Classical Heisenberg spins on the pyrochlore lattice, with J₁, J₃, J₃′ and J₄

The infinite pyrochlore lattice has sites (0,0,0), (1,1,0), (1,0,1), (0,1,1), repeated with periods (2,2,0), (2,0,2) and (0,2,2), with metric R² = x² + y² + z². Each site has a classical unit vector S in three dimensions, and H = Σ J Sᵢ·Sⱼ, counting each pair once, with couplings labelled by symmetry class.

class | R² | example | pairs per site
1 | 2 | (0,0,0) to (1,1,0) | 3
3 | 8 | (0,0,0) to (−2,2,0), no site at its midpoint | 3
3′ | 8 | (0,0,0) to (2,2,0), a site at its midpoint | 3
4 | 10 | (0,0,0) to (−3,1,0) | 6

Bound the ground-state energy per site, E₀, for (J₁, J₃, J₃′, J₄) = (8, 3, −2, 1), (−5, 1, 5, −4), (3, 1, −1, −1) and (4, 1, 1, 1).

Decimal bounds are rounded outwards (lower ones down, upper ones up). The field that saturates the spins is rounded up, and gaps come from the printed bounds.

The Luttinger–Tisza method relaxes |S| = 1 on every site to ⟨|S|²⟩ = 1 on average. The energy is then a quadratic form in Fourier modes, so E₀ ≥ min λ(k), where λ is the lowest eigenvalue of Λ = ½ Σ J e^(ik·r), summed over the separations r from one sublattice to another. Here k·r = ux + vy + wz, and the sublattices are those of (0,0,0), (0,1,1), (1,0,1) and (1,1,0). The nonzero upper entries are
Λ₁₁ = J₃(cos(2u−2w) + cos(2u−2v) + cos(2v−2w)) + J₃′(cos(2u+2v) + cos(2u+2w) + cos(2v+2w))
Λ₁₂ = J₁ cos(v+w) + J₄(cos(3v−w) + cos(v−3w))
Λ₁₃ = J₁ cos(u+w) + J₄(cos(3u−w) + cos(u−3w))
Λ₁₄ = J₁ cos(u+v) + J₄(cos(3u−v) + cos(u−3v))
Λ₂₂ = J₃(cos(2u+2v) + cos(2u+2w) + cos(2v−2w)) + J₃′(cos(2u−2w) + cos(2u−2v) + cos(2v+2w))
Λ₂₃ = J₁ cos(u−v) + J₄(cos(3u+v) + cos(u+3v))
Λ₂₄ = J₁ cos(u−w) + J₄(cos(3u+w) + cos(u+3w))
Λ₃₃ = J₃(cos(2u+2v) + cos(2u−2w) + cos(2v+2w)) + J₃′(cos(2u+2w) + cos(2u−2v) + cos(2v−2w))
Λ₃₄ = J₁ cos(v−w) + J₄(cos(3v+w) + cos(v+3w))
Λ₄₄ = J₃(cos(2u+2w) + cos(2u−2v) + cos(2v+2w)) + J₃′(cos(2u+2v) + cos(2u−2w) + cos(2v−2w))

Symmetric points of the zone, with some exact eigenvalues, are:
k₁ = (0°, 0°, 0°): 3J₃ + 3J₃′ − J₁ − 2J₄ (×3), 3J₁ + 3J₃ + 3J₃′ + 6J₄
k₂ = (90°, 0°, 0°): −J₁ − J₃ − J₃′ − 2J₄ (×2), J₁ − J₃ − J₃′ + 2J₄ (×2)
k₃ = (90°, 45°, 0°): −J₁ − J₃ − J₃′ (×2), J₁ − J₃ − J₃′ (×2)
k₄ = (45°, 45°, 45°): 2J₁ − J₃ + J₃′ − 4J₄, 3J₃ − 3J₃′, J₃′ + 2J₄ − J₁ − J₃ (×2)

For (8, 3, −2, 1), in terms of each class's mean C = ⟨Sᵢ·Sⱼ⟩, the energy per site is E = 24C₁ + 9C₃ − 6C₃′ + 6C₄ ≥ −45. A squared sum of the spins a, b, c, … of a cluster is never negative, and averaging it over the cluster's symmetry images constrains these means. Brackets give the classes of its pairs. Elaborate squares can do better than simple ones, but are listed only where they match the best bound from λ.
On the regular tetrahedron a (0,0,0), b (1,1,0), c (1,0,1), d (0,1,1) [all pairs in class 1], ⟨|a + b + c + d|²⟩ = 4 + 12C₁, so L₁ = 1 + 3C₁ ≥ 0.
On the rectangle a (2,−2,0), b (3,−1,0), c (0,0,0), d (1,1,0) [ab, cd in class 1; ac, bd in 3; ad, bc in 4], ⟨|a + b + c + d|²⟩ = 4 + 4C₁ + 4C₃ + 4C₄, so L₂ = 1 + C₁ + C₃ + C₄ ≥ 0.
On the regular tetrahedron a (0,0,0), b (2,2,0), c (2,0,2), d (0,2,2) [bc, bd, cd in 3; ab, ac, ad in 3′], ⟨|b + c + d − a|²⟩ = 4 + 6C₃ − 6C₃′, so L₃ = 2 + 3C₃ − 3C₃′ ≥ 0.
On the tetrahedron a (0,0,0), b (−3,1,0), c (−3,0,1), d (0,1,1) [ad, bc in 1; ab, ac, bd, cd in 4], ⟨|a + b + c + d|²⟩ = 4 + 4C₁ + 8C₄, so L₄ = 1 + C₁ + 2C₄ ≥ 0. So E + 15 = (13/2)L₁ + 3L₂ + 2L₃ + (3/2)L₄ ≥ 0.
In floating point, λ = −7, −11, −9, −11 at the symmetric points. The least found is −23/2, at k = (60°, 60°, 0°). A grid of N steps along each reciprocal period misses at most B(2π/N)²/8, where B sums bounds on Λ's second derivatives in those phases. With B = 87/2, the grids N = 8, 64, 8192 (refined only where needed, in interval arithmetic) have the least λ = −11.4142, −11.4984, −23/2, and so prove E₀ ≥ −14.8, −11.551, −11.5001, in 7 s. The eigenvector there would need |S|² = (0, 2, 2, 0) on the sublattices.
Coplanar spins at azimuth k·r + φ on the site at r (one φ for each sublattice), with k = (0°, 90°, 0°), φ = (0°, 180°, 180°, 0°), all at polar angle 90° (as whenever none is given), have C = (−1/3, −1/3, −1/3, −1/3) and E = −11. So −11.5001 ≤ E₀ ≤ −11. Relative to the size of the upper bound, the gaps were 309% (bonds), 36% (squares) and 4.5% (Luttinger–Tisza). The lower bound used only ⟨|S|²⟩ = 1, so it holds for every mode. The uniform mode has eigenvalue 33, so at magnetization M, E ≥ −11.5001 + 44.5001M², and a field h ≥ 89.01, which adds −hM, saturates the spins.

For (−5, 1, 5, −4), E = −15C₁ + 3C₃ + 15C₃′ − 24C₄ ≥ −57.
On a (0,0,0), b (1,1,0), c (2,2,0), d (2,−1,1), e (1,0,1), f (0,1,1) [ab, ae, af, bc, be, bf, de, ef in 1; ad, bd, ce, cf in a further class 2, with R² = 6; ac, df in 3′; cd in 4], ⟨|a − b + c − d + e − f|²⟩ = 6 − 8C₁ + 4C₃′ − 2C₄, so L₅ = 3 − 4C₁ + 2C₃′ − C₄ ≥ 0.
On a (2,1,−1), b (3,−1,0), c (0,0,0), d (2,2,0), e (1,0,1), f (2,0,2) [ad, ce, ef in 1; ab, ac, ae, be, bf, de in 2; df in 3; cd, cf in 3′; af, bc, bd in 4], ⟨|a + b − c − d + e − f|²⟩ = 6 − 6C₁ + 2C₃ + 4C₃′ − 6C₄, so L₆ = 3 − 3C₁ + C₃ + 2C₃′ − 3C₄ ≥ 0.
On (3,−1,0), (0,0,0), (2,2,0) [bc in 3′; ab, ac in 4], L₇ = ⟨|b + c − a|²⟩ = 3 + 2C₃′ − 4C₄ ≥ 0.
On the tetrahedron a (3,0,−1), b (1,−3,0), c (0,0,0), d (2,0,2) [cd in 3′; ac, ad, bc in 4; ab, bd in a further class 5, with R² = 14], ⟨|c + d − a − b|²⟩ = 4 + 2C₃′ − 6C₄, so L₈ = 2 + C₃′ − 3C₄ ≥ 0. So E + 93/4 = (3/2)L₅ + 3L₆ + (9/4)L₇ + (3/2)L₈ ≥ 0.
Here λ = −21, −19, −11, −12 at the symmetric points. The least found is −21, at k₁. With B = 315/4, the grids N = 8, 64, 8192 each have the least λ = −21, and so prove E₀ ≥ −27.1, −21.095, −21.0001, in 0.3 s.
Collinear spins with k = (0°, 0°, 0°), φ = (0°, 0°, 0°, 0°) have C = (1, 1, 1, 1) and E = −21. So −21.0001 ≤ E₀ ≤ −21. The gaps were 171% (bonds), 11% (squares) and 0.00048% (Luttinger–Tisza, all from the grid and rounding).

For (3, 1, −1, −1), E = 9C₁ + 3C₃ − 3C₃′ − 6C₄ ≥ −21.
On the sites of L₄, ⟨|a − b − c + d|²⟩ = 4 + 4C₁ − 8C₄, so L₉ = 1 + C₁ − 2C₄ ≥ 0. So E + 7 = 2L₁ + L₃ + 3L₉ ≥ 0.
Here λ = −1, −1, −3, −7 at the symmetric points. The least found is −7, at k₄.
Coplanar spins with k = (50.6°, 42.5°, 42.5°), φ = (0°, 180°, −59.8°, 59.8°) have C = (−0.271918, −0.008754, −0.008754, 0.222869) and E ≤ −3.7844. Noncoplanar spins with k = (45°, 45°, 45°), φ = (0°, 180°, −60°, 60°) and polar angles (0°, 96.4°, 96.4°, 96.4°) have C = (−0.29642, 0.01243, 0.50621, 0.19737) and E ≤ −5.3333. Coplanar spins with periods (2,0,2), (2,4,−2), (−2,4,2), pointing along [0,0,1] at (0,0,0), (5,1,0), (3,2,1), (1,3,2); [0,0,−1] at (1,1,0), (4,0,0), (3,3,0), (1,2,3); [0,1,0] at (1,0,1), (0,2,2), (4,1,1), (2,3,1); [0,−1,0] at (0,1,1), (2,2,0), (5,0,1), (0,3,3), have C = (−1/3, −1/3, 1/3, 1/3) and E = −7. So E₀ = −7. The gaps were 200% (bonds) and 0 (squares).

For (4, 1, 1, 1), E = 12C₁ + 3C₃ + 3C₃′ + 6C₄ ≥ −24.
On a (3,−1,0), b (0,0,0), c (1,1,0), d (2,2,0) [bc, cd in 1; ac in 3; bd in 3′; ab, ad in 4], ⟨|a + b + c + d|²⟩ = 4 + 4C₁ + 2C₃ + 2C₃′ + 4C₄, so L₁₀ = 2 + 2C₁ + C₃ + C₃′ + 2C₄ ≥ 0. So E + 8 = 2L₁ + 3L₁₀ ≥ 0.
Here λ = 0, −8, −6, −2 at the symmetric points. The least found is −8, at k₂.
Coplanar spins with k = (90°, 0°, 0°), φ = (0°, 180°, 0°, 180°) have C = (−1/3, −1/3, −1/3, −1/3) and E = −8. So E₀ = −8. The gaps were 200% (bonds) and 0 (squares).